A wire network of nine cells at flux 1/6 per square

· · · 1 2 ·
· · · 3 2 ·
4 4 5 5 6 7
4 · 5 8 8 ·
· · · 9 · ·

Equal digits mark the unit squares of one cell, and thin wires follow the cells' outlines. With f = 1/6 flux quanta per square, bound the lowest eigenvalue λ of (−i d/ds − a)², where a is the vector potential along a wire and junctions are Kirchhoff. In a superconductor, λ sets the Little–Parks shift of Tc.

Bounds are rounded outwards (lower ones down, upper ones up). Percentages come from the printed bounds.

From the picture's lower left corner, the junctions are at A(4, 5), B(3, 4), C(4, 4), D(2, 3), E(3, 3), F(4, 3), G(5, 3), H(2, 2), I(4, 2), J(5, 2), K(3, 1), L(4, 1). A ring of length P whose flux is δ from an integer costs at least (2πδ/P)². Share out each wire's kinetic energy among rings:

cells enclosed | wires | P | flux | level | share | share×level ≥
1 | AB AC BC | 4 | 1/6 | π²/144 | 1/6 | 0.0114
4 | DH DH′ | 8 | 1/2 | π²/64 | 1/2 | 0.0771
5 | DE DH EF FI HK IK | 8 | 1/2 | π²/64 | 1/2 | 0.0771
7 | GJ GJ′ | 4 | 1/6 | π²/144 | 5/6 | 0.0571
9 | KL KL′ | 4 | 1/6 | π²/144 | 2/3 | 0.0456
1, 2 | AB AG BC CF FG | 8 | 1/2 | π²/64 | 1/3 | 0.0514
1, 3 | AB AC BE CF EF | 6 | 1/3 | π²/81 | 1/6 | 0.0203
2, 3 | AC AG BC BE EF FG | 8 | 1/2 | π²/64 | 1/3 | 0.0514
6, 7 | FG FI GJ′ IJ | 6 | 1/3 | π²/81 | 1/6 | 0.0203
6, 8 | FG FI GJ IK JL KL | 8 | 1/2 | π²/64 | 1/6 | 0.0257
8, 9 | IJ IK JL KL′ | 8 | 1/2 | π²/64 | 1/3 | 0.0514
3, 4, 5, 8 | BC BE CF DE DH′ FI HK IJ JL KL | 18 | 3/2 | π²/324 | 1/6 | 0.0050

No wire's shares may exceed 1 in all, and each wire collects share×level from every ring through it. The phase θ is for later.

wire | cells beside it | ℓ | θ = 2πf∫x dy | share used | cost per probability
AB | 1 | 2 | −π | 2/3 | 0.0114 + 0.0514 + 0.0203 = 0.0831
AC | 1, 2 | 1 | −4π/3 | 2/3 | 0.0114 + 0.0203 + 0.0514 = 0.0831
AG | 2 | 3 | −10π/3 | 2/3 | 0.0514 + 0.0514 = 0.1028
BC | 1, 3 | 1 | 0 | 1 | 0.0114 + 0.0514 + 0.0514 + 0.0050 = 0.1192
BE | 3 | 1 | −π | 2/3 | 0.0203 + 0.0514 + 0.0050 = 0.0767
CF | 2, 3 | 1 | −4π/3 | 2/3 | 0.0514 + 0.0203 + 0.0050 = 0.0767
DE | 5 | 1 | 0 | 2/3 | 0.0771 + 0.0050 = 0.0821
DH | 4, 5 | 1 | −2π/3 | 1 | 0.0771 + 0.0771 = 0.1542
DH′ | 4 | 7 | π/3 | 2/3 | 0.0771 + 0.0050 = 0.0821
EF | 3, 5 | 1 | 0 | 1 | 0.0771 + 0.0203 + 0.0514 = 0.1488
FG | 2, 6 | 1 | 0 | 1 | 0.0514 + 0.0514 + 0.0203 + 0.0257 = 0.1488
FI | 5, 6 | 1 | −4π/3 | 1 | 0.0771 + 0.0203 + 0.0257 + 0.0050 = 0.1281
GJ | 6, 7 | 1 | −5π/3 | 1 | 0.0571 + 0.0257 = 0.0828
GJ′ | 7 | 3 | −2π | 1 | 0.0571 + 0.0203 = 0.0774
HK | 5 | 2 | −2π/3 | 2/3 | 0.0771 + 0.0050 = 0.0821
IJ | 6, 8 | 1 | 0 | 2/3 | 0.0203 + 0.0514 + 0.0050 = 0.0767
IK | 5, 8 | 2 | −π | 1 | 0.0771 + 0.0257 + 0.0514 = 0.1542
JL | 8 | 2 | −5π/3 | 2/3 | 0.0257 + 0.0514 + 0.0050 = 0.0821
KL | 8, 9 | 1 | 0 | 1 | 0.0456 + 0.0257 + 0.0050 = 0.0763
KL′ | 9 | 3 | π/3 | 1 | 0.0456 + 0.0514 = 0.0970

The cheapest wire bounds the whole, so λ ≥ 0.0763, set by KL. From above, London's trial state has constant modulus. If its phase winds (0, 1, 0, 0, 1, 0, 0, 0, 0) times around the cells, its loop currents 2πj obey Kirchhoff's equations, with lengths as resistances and winding − flux as the source:

4j₁ − j₂ − j₃ = −1/6
−j₁ + 6j₂ − j₃ − j₆ = 1 − 1/3
−j₁ − j₂ + 4j₃ − j₅ = −1/6
8j₄ − j₅ = −1/2
−j₃ − j₄ + 8j₅ − j₆ − 2j₈ = 1 − 1/2
−j₂ − j₅ + 4j₆ − j₇ − j₈ = −1/6
−j₆ + 4j₇ = −1/6
−2j₅ − j₆ + 6j₈ − j₉ = −1/3
−j₈ + 4j₉ = −1/6

Thus j ≈ (−0.0201, 0.0996, −0.0132, −0.0582, 0.0342, −0.0357, −0.0506, −0.0595, −0.0565), and Σj×(right side) ≈ 0.1618. Times 4π², over the total length 36, this gives λ ≤ 0.1775. The windings (0, 0, 0, 0, 1, 0, 0, 0, 0) give the next-lowest value, 0.1795.

Solving on each wire gives an exact count. The levels below k² number Σ⌊kℓ/π⌋ plus the negative pivots of the Hermitian matrix with diagonal Σ cot kℓ and off-diagonals −Σexp(iθ)/sin kℓ.

Here every kℓ is below π, so only the pivots count.

k | pivots, A to L | count
0.3813 | 4.00, 5.51, 3.72, 3.03, 3.10, 4.75, 4.61, 1.40, 4.26, 2.16, 2.92, 0.0042 | 0
0.3814 | 3.99, 5.51, 3.72, 3.03, 3.10, 4.74, 4.60, 1.40, 4.25, 2.16, 2.92, −1.8×10⁻⁵ | 1

The count gives 0.145389 ≤ λ ≤ 0.145466. The rings reach 52% of that upper bound, and London's exceeds it by 22%.

The three methods at this and other fields:

flux f | rings' bound, best shares | λ | London's bound | windings
1/16 | 0.0268 | 0.0451 to 0.0452 | 0.0461 | (0, 0, 0, 0, 0, 0, 0, 0, 0)
1/8 | 0.0531 | 0.104 to 0.105 | 0.117 | (0, 0, 0, 0, 1, 0, 0, 0, 0)
1/6 | 0.0802 | 0.145389 to 0.145466 | 0.178 | (0, 1, 0, 0, 1, 0, 0, 0, 0)
3/16 | 0.0700 | 0.139 to 0.140 | 0.181 | (0, 1, 0, 1, 1, 0, 0, 0, 0)
1/4 | 0.0460 | 0.0935 to 0.0936 | 0.174 | (0, 1, 0, 1, 1, 0, 0, 1, 0)
3/8 | 0.0216 | 0.0757 to 0.0758 | 0.276 | (0, 1, 1, 1, 1, 0, 0, 1, 0)
1/2 | 0.0951 | 0.157 to 0.158 | 0.334 | (0, 1, 1, 2, 1, 1, 0, 1, 0)